Squares of differential operators for a quartic dispersion

(a) On the line, with p = −i d/dx, let H = p⁴ + 3p² + (1/2)x². Enclose E₀, the infimum of ⟨H⟩.
(b) As in (a), with H = p⁴ + 6p² + (1/2)x².

Bounds are rounded outwards (lower ones down, upper ones up). Gaps and percentages come from the rounded numbers as printed.

(a) H is real, so take ψ real. Products are reduced by parts: ∫fψψ′ = −½∫f′ψ², ∫fψ′ψ″ = −½∫f′ψ′² and ∫fψψ″ = ∫(½f″ψ² − fψ′²).

The squares
  ‖ψ″ + (1/8)ψ‖² = ⟨p⁴ − (1/4)p² + 1/64⟩
  (13/4)‖ψ′ + (5/13)xψ‖² = ⟨(13/4)p² + (25/52)x² − 5/4⟩
  (1/52)‖xψ‖² = ⟨(1/52)x²⟩
add up to ⟨H − 79/64⟩, so E₀ ≥ 79/64 > 1.2343.

The state e^(−x²/6) has ⟨p⁴⟩ = 1/12, ⟨p²⟩ = 1/6 and ⟨x²⟩ = 3/2, so E₀ ≤ 1/12 + 1/2 + 3/4 = 4/3 < 1.3334.

So 1.2343 ≤ E₀ ≤ 1.3334, a gap of 7.5% of the height above the least value of H's Weyl symbol (1.33). Numerically (uncertified) E₀ ≈ 1.32942. On the same scale the lower bound misses it by 7.2%, and the upper by 0.30%.

(b) The squares
  ‖ψ″ + (1/16)ψ‖² = ⟨p⁴ − (1/8)p² + 1/256⟩
  (49/8)‖ψ′ + (2/7)xψ‖² = ⟨(49/8)p² + (1/2)x² − 7/4⟩
add up to ⟨H − 447/256⟩, so E₀ ≥ 447/256 > 1.746.

The state e^(−x²/8) has ⟨p⁴⟩ = 3/64, ⟨p²⟩ = 1/8 and ⟨x²⟩ = 2, so E₀ ≤ 3/64 + 3/4 + 1 = 115/64 < 1.797.

So 1.746 ≤ E₀ ≤ 1.797, a gap of 2.8% of the height above the least value of H's Weyl symbol (1.79). Numerically (uncertified) E₀ ≈ 1.7901. On the same scale the lower bound misses it by 2.5%, and the upper by 0.39%.